Handy–Bessis bounds for the potential 10/r³ + 2r² + r⁶ (three dimensions, ℓ = 1)

A particle in three dimensions has H = p² + V(r), with V = 10/r³ + 2r² + r⁶ and ħ = 2m = 1. Its angular momentum is ℓ = 1. Bound the lowest level of this sector, E₀.

Bounds, including derived ones, are rounded outwards (lower ones down, upper ones up). Widths and widening factors come from the printed numbers.

The reduced radial function u obeys −u″ + Uu = Eu, with U = 10r⁻³ + 2r⁻² + 2r² + r⁶, and vanishes at the origin faster than any power. The lowest state has no node, so μₜ = ∫rᵗu dr are the moments of a positive measure. For a test function h, (H − E)h = R with
  R = −h″ + (r⁶ + 2r² + 2r⁻² + 10r⁻³ − E)h.
At E = E₀, ∫Ru dr = 0. Taking h = rᵗ for any integer t gives
  μₜ₊₆ + 2μₜ₊₂ − Eμₜ − (t + 1)(t − 2)μₜ₋₂ + 10μₜ₋₃ = 0
With μ₀ = 1, in terms of E, μ₁, μ₋₁, μ₂, μ₋₂, μ₃, μ₋₃, μ₄ and μ₋₄,
  μ₆ = E − 2μ₂ − 2μ₋₂ − 10μ₋₃
  μ₅ = −2μ₁ + Eμ₋₁ − 10μ₋₄
  μ₇ = Eμ₁ − 2μ₋₁ − 10μ₋₂ − 2μ₃
  μ₋₅ = −0.2 + 0.1Eμ₋₂ − 0.1μ₄ + 0.4μ₋₄

Their Hankel matrix must be positive, also when weighted by r. Where that fails, some h has R > 0, which the integral above forbids at E₀. The table has the best bounds found as more moments are used, each with an exactly checked h. Diagonalization guides the search for E. The interval's width is relative to the first excitation energy in this sector, E₁ − E₀ ≈ 18.7.

moments | matrix size | E₀ | width | seconds
r⁻⁶ to r⁴ | 6 | ≥ 8.3 | — | 0.04
r⁻⁷ to r⁵ | 7 | ≥ 13.7 | — | 0.03
r⁻⁸ to r⁶ | 8 | [14.5, 779.8] | 41 | 0.1
r⁻⁹ to r⁷ | 9 | [14.8, 89.0] | 4.0 | 0.09
r⁻¹¹ to r⁹ | 11 | [20.0, 30.4] | 0.56 | 0.1
r⁻¹³ to r¹¹ | 13 | [20.6, 22.4] | 0.096 | 0.2
r⁻¹⁵ to r¹³ | 15 | [21.52, 21.90] | 0.020 | 0.3
r⁻¹⁷ to r¹⁵ | 17 | [21.606, 21.678] | 0.0039 | 0.4
r⁻²¹ to r¹⁹ | 21 | [21.6506, 21.6535] | 1.6×10⁻⁴ | 0.7

With moments from r⁻¹³ to r¹¹: leaving out the matrix weighted by r widens the interval to [19.1, 25.4], by a factor of 3.5.

E₀ is concave in the coefficient of r⁻³ in V, with slope ⟨r⁻³⟩. The same method gives E₀ ≥ 20.8861 at 9 and E₀ ≥ 22.3858 at 11. The chords to E₀ ≤ 21.6535 at 10 put ⟨r⁻³⟩ in [0.732, 0.768], and diagonalization gives 0.749.

Let E* be the lowest level for ℓ = 2. With test functions h,
  R = −h″ + (r⁶ + 2r² + 6r⁻² + 10r⁻³ − E)h
  μₜ₊₆ + 2μₜ₊₂ − Eμₜ − (t + 2)(t − 3)μₜ₋₂ + 10μₜ₋₃ = 0
  μ₆ = E − 2μ₂ − 6μ₋₂ − 10μ₋₃
  μ₅ = −2μ₁ + Eμ₋₁ − 4μ₋₃ − 10μ₋₄
  μ₇ = Eμ₁ − 6μ₋₁ − 10μ₋₂ − 2μ₃
Moments from r⁻²¹ to r¹⁹ put E* in [24.7024, 24.7060], and E* − E₀ in [3.0489, 3.0554].